Low levels of the Cornell potential for strangeonium, bounded by tangent power laws

In the continuum in three dimensions, H = −2∇² + V(r), in GeV and GeV⁻¹, for two quarks of mass 0.5, with V(r) = −0.6/r + 0.2r. A level (n,ℓ) has n radial nodes and angular momentum ℓ. Bound (0,0), (0,1), (1,0), (0,2), (1,1), (0,3), (0,4), (2,1) and (3,0), with errors relative to each level's kinetic energy.

Bounds are rounded outwards (lower ones down, upper ones up). Errors and gaps come from the printed numbers.

Here V′ = 0.6/r² + 0.2 is positive, and V″ = −1.2/r³. If V is a convex function of h(r), each tangent c + a h lies below V and bounds every level from below, by min–max. Concavity gives upper bounds. Any contact radius t is valid. The tables round the best t, and give the tangent's a and c, the level in the potential a h, and the bound that results. Errors are measured from the middle of the node count's intervals, in the last table.

For h = −1/r, rV″ + 2V′ = 0.4 is positive, so V is convex in h. Then a = 0.6 + 0.2t² and c = 0.4t. The Coulomb levels give E ≥ c − 0.125a²/N², with N = n + ℓ + 1. This is best where t³V′ = 0.6t + 0.2t³ equals 4N².
level | N | t | a | c | level of a h | lower | error
(0,0) | 1 | 2.3 | 1.658 | 0.9200 | −0.3436 | 0.576 | 42%
(0,1) | 2 | 4.1 | 3.962 | 1.6400 | −0.4905 | 1.149 | 29%
(1,0) | 2 | 4.1 | 3.962 | 1.6400 | −0.4905 | 1.149 | 69%
(0,2) | 3 | 5.5 | 6.650 | 2.2000 | −0.6142 | 1.585 | 21%
(1,1) | 3 | 5.5 | 6.650 | 2.2000 | −0.6142 | 1.585 | 54%
(0,3) | 4 | 6.7 | 9.578 | 2.6800 | −0.7167 | 1.963 | 16%
(0,4) | 5 | 7.8 | 12.768 | 3.1200 | −0.8151 | 2.304 | 13%
(2,1) | 4 | 6.7 | 9.578 | 2.6800 | −0.7167 | 1.963 | 66%
(3,0) | 4 | 6.7 | 9.578 | 2.680 | −0.717 | 1.96 | 84%

For h = r², rV″ − V′ = −1.8/r² − 0.2 is negative, so V is concave in h. Then a = 0.3/t³ + 0.1/t and c = 0.1t − 0.9/t. The oscillator gives E ≤ c + M√(2a), with M = 4n + 2ℓ + 3. This is best where t³V′ = 0.6t + 0.2t³ equals M².
level | M | t | a | c | level of a h | upper | error
(0,0) | 3 | 3.3 | 0.03865 | 0.0573 | 0.8341 | 0.892 | 31%
(0,1) | 5 | 4.8 | 0.023546 | 0.2925 | 1.0850 | 1.378 | 14%
(1,0) | 7 | 6.1 | 0.017715 | 0.4625 | 1.3176 | 1.781 | 29%
(0,2) | 7 | 6.1 | 0.017715 | 0.4625 | 1.3176 | 1.781 | 9.3%
(1,1) | 9 | 7.3 | 0.0144698 | 0.6067 | 1.5310 | 2.138 | 20%
(0,3) | 9 | 7.3 | 0.0144698 | 0.6067 | 1.5310 | 2.138 | 6.8%
(0,4) | 11 | 8.3 | 0.012573 | 0.7216 | 1.7443 | 2.466 | 5.4%
(2,1) | 13 | 9.3 | 0.011126 | 0.8332 | 1.9392 | 2.773 | 21%
(3,0) | 15 | 10.3 | 0.009983 | 0.943 | 2.120 | 3.07 | 26%

For h = r, V″ = −1.2/r³ is negative, so V is concave in h. Then a = 0.6/t² + 0.2 and c = −1.2/t. By scaling, E ≤ c + 2ε(0.5a)^(2/3), where ε is a node-count bound for −∇² + r.
level | ε | t | a | c | level of a h | upper | error
(0,0) | 2.3382 | 3.1 | 0.262435 | −0.3871 | 1.2076 | 0.821 | 15%
(0,1) | 3.3613 | 4.6 | 0.22836 | −0.2609 | 1.5822 | 1.322 | 3.8%
(1,0) | 4.088 | 5.7 | 0.21847 | −0.2105 | 1.8683 | 1.658 | 9.9%
(0,2) | 4.2482 | 5.9 | 0.21724 | −0.2034 | 1.9342 | 1.731 | 1.6%
(1,1) | 4.8845 | 6.9 | 0.21260 | −0.1739 | 2.1922 | 2.019 | 4.2%
(0,3) | 5.051 | 7.1 | 0.211902 | −0.16901 | 2.26192 | 2.0930 | 0.84%
(0,4) | 5.7945 | 8.2 | 0.208923 | −0.14634 | 2.57050 | 2.4242 | 0.51%
(2,1) | 6.2077 | 8.8 | 0.20775 | −0.1364 | 2.7435 | 2.608 | 3.5%
(3,0) | 6.7868 | 9.6 | 0.20651 | −0.1250 | 2.9875 | 2.863 | 5.3%

A validated node count gives the true levels. They are shown with the gap between the best bounds above, the uncertified kinetic energy and mean radius, and the local power 1 + rV″/V′ there:
level | E between | envelope gap | ⟨T⟩ | ⟨r⟩ | power
(0,0) | 0.7567 and 0.7568 | 57% | 0.432 | 2.97 | 0.49
(0,1) | 1.3015 and 1.3016 | 32% | 0.535 | 4.59 | 0.75
(1,0) | 1.5937 and 1.5938 | 79% | 0.647 | 5.60 | 0.83
(0,2) | 1.7207 and 1.7208 | 23% | 0.648 | 5.92 | 0.84
(1,1) | 1.9881 and 1.9882 | 58% | 0.742 | 6.82 | 0.88
(0,3) | 2.08664 and 2.08665 | 17% | 0.756 | 7.11 | 0.89
(0,4) | 2.41982 and 2.41983 | 14% | 0.858 | 8.20 | 0.91
(2,1) | 2.5752 and 2.5753 | 70% | 0.926 | 8.75 | 0.92
(3,0) | 2.8091 and 2.8092 | 89% | 1.01 | 9.56 | 0.94

Of the eight steps between these levels in order of energy, the envelopes prove (0,0) < (0,1) and (0,3) < (0,4). Convexity in −1/r itself (Baumgartner–Grosse–Martin) puts (1,0) above (0,1), (1,1) above (0,2) and (3,0) above (2,1), in fact by 0.29, 0.27 and 0.23. Concavity in r² puts (1,0) below (0,2) and (1,1) below (0,3), in fact by 0.13 and 0.098.